Hydrogen in a spherical cavity: hypervirial bounds

In atomic units, H = −½∇² − 1/r acts in the 3D continuum region r < 2, with ψ = 0 at r = 2. Use moments of the density to locate E, the lowest level with ℓ = 0, and its force on the wall at r = R = 2, meaning −∂E/∂R at fixed potential. Levels are counted within that sector.

Bounds, including intermediate ones, are rounded outwards (lower ones down, upper ones up). Gaps come from the printed numbers.

With r = 2x and e = 8E, u = r × (radial function) obeys −u″ + Qu = eu, where Q = −4/x. Let ∫u² dx = 1 and w = u′(1)². For g(0) = 0, the commutator with g∂ + ∂g gives ⟨Dg⟩ = g(1)w, where Dg = ½g‴ + 2(e − Q)g′ − Q′g. So
  g = x: w = 2e + 4⟨1/x⟩
  g = x²: w = 4e⟨x⟩ + 12
  g = x³: w = 6e⟨x²⟩ + 3 + 20⟨x⟩
  g = x⁴: w = 8e⟨x³⟩ + 12⟨x⟩ + 28⟨x²⟩
  g = x⁵: w = 10e⟨x⁴⟩ + 30⟨x²⟩ + 36⟨x³⟩
  g = x⁶: w = 12e⟨x⁵⟩ + 60⟨x³⟩ + 44⟨x⁴⟩
  g = x⁷: w = 14e⟨x⁶⟩ + 105⟨x⁴⟩ + 52⟨x⁵⟩
If Dg > 0 inside and g(1) ≤ 0, the two sides have opposite signs, so no level has that e. Dg is linear in e, so checking two energies excludes all between. The windows below are placed knowing the levels, from local-energy bounds.

Removing the wall at r = 2 lowers every level, to the Coulomb level n = 1, so E ≥ −1²/(2·1²) = −0.5000. The search therefore starts at e = −4.

g = 12x − 151x² + 388x³ − 439x⁴ + 243x⁵ − 53x⁶ has g(1) = 0 and
  x·Dg = e(24x − 604x² + 2328x³ − 3512x⁴ + 2430x⁵ − 636x⁶) + 48 − 648x + 2492x² − 5002x³ + 5568x⁴ − 2332x⁵.
At e = −4 that is 48 − 744x + 4908x² − 14314x³ + 19616x⁴ − 12052x⁵ + 2544x⁶, which stays above 0.33 on 0 < x < 1, coming closest near x = 0.59.
At e = −2.5 that is 48 − 708x + 4002x² − 10822x³ + 14348x⁴ − 8407x⁵ + 1590x⁶, which stays above 0.073 on 0 < x < 1, coming closest near x = 0.44.
This excludes −4 ≤ e ≤ −2.5.

g = 9x − 328x² + 1096x³ − 1618x⁴ + 1306x⁵ − 573x⁶ + 108x⁷ has g(1) = 0 and
  x·Dg = e(18x − 1312x² + 6576x³ − 12944x⁴ + 13060x⁵ − 6876x⁶ + 1512x⁷) + 36 − 648x + 2504x² − 6124x³ + 12636x⁴ − 13872x⁵ + 5616x⁶.
At e = −2.5 that is 36 − 693x + 5784x² − 22564x³ + 44996x⁴ − 46522x⁵ + 22806x⁶ − 3780x⁷, which stays above 0.12 on 0 < x < 1, coming closest near x = 0.53.
At e = −2 that is 36 − 684x + 5128x² − 19276x³ + 38524x⁴ − 39992x⁵ + 19368x⁶ − 3024x⁷, which stays above 0.033 on 0 < x < 1, coming closest near x = 0.35.
This excludes −2.5 ≤ e ≤ −2.

g = −3x² + 15x³ − 26x⁴ + 19x⁵ − 5x⁶ has g(1) = 0 and
  x·Dg = e(−12x² + 90x³ − 208x⁴ + 190x⁵ − 60x⁶) + 9x − 12x² − 158x³ + 384x⁴ − 220x⁵.
At e = 6 that is 9x − 84x² + 382x³ − 864x⁴ + 920x⁵ − 360x⁶, which stays above 0.67x on 0 < x < 1, coming closest near x = 0.56.
At e = 11 that is 9x − 144x² + 832x³ − 1904x⁴ + 1870x⁵ − 660x⁶, which stays above 0.58x on 0 < x < 1, coming closest near x = 0.15.
This excludes 6 ≤ e ≤ 11.

Local-energy bounds show that the lowest level is the only one between e = −2 and 6, with the next Δ ≈ 27.6 higher. For each degree of g, linear programs extend chains of excluded windows inwards from those two values until the steps become small, each aimed part of the way to the known level and checked exactly. On what is left, any g with g(1) = 1 puts w between the extremes of Dg.
degree | new windows | e ≥ | e ≤ | gap/Δ | w ≥ | w ≤ | seconds
4 | 0 | −2.0 | 6.0 | 0.29 | 8 | 25 | 0.07
6 | 6 | −2.0 | 1.6 | 0.13 | 8.7 | 14.8 | 0.2
8 | 22 | −1.42 | −0.51 | 0.033 | 9.6 | 11.1 | 0.5
10 | 16 | −1.29 | −0.67 | 0.022 | 9.82 | 10.81 | 0.5
12 | 11 | −1.21 | −0.77 | 0.016 | 9.94 | 10.64 | 0.5
14 | 4 | −1.13 | −0.78 | 0.013 | 10.08 | 10.63 | 0.4
16 | 4 | −1.08 | −0.79 | 0.011 | 10.15 | 10.61 | 0.5
The best of these give −0.135 ≤ E ≤ −0.098, and the force w/(2R³) = w/16 lies between 0.634 and 0.664.

The eigenfunction has e ≈ −1.00, ⟨1/x⟩ ≈ 3.070, ⟨x⟩ ≈ 0.4297 and ⟨x²⟩ ≈ 0.2187 (uncertified), so the first relation reads w ≈ −2.00 + 12.28 ≈ 10.3.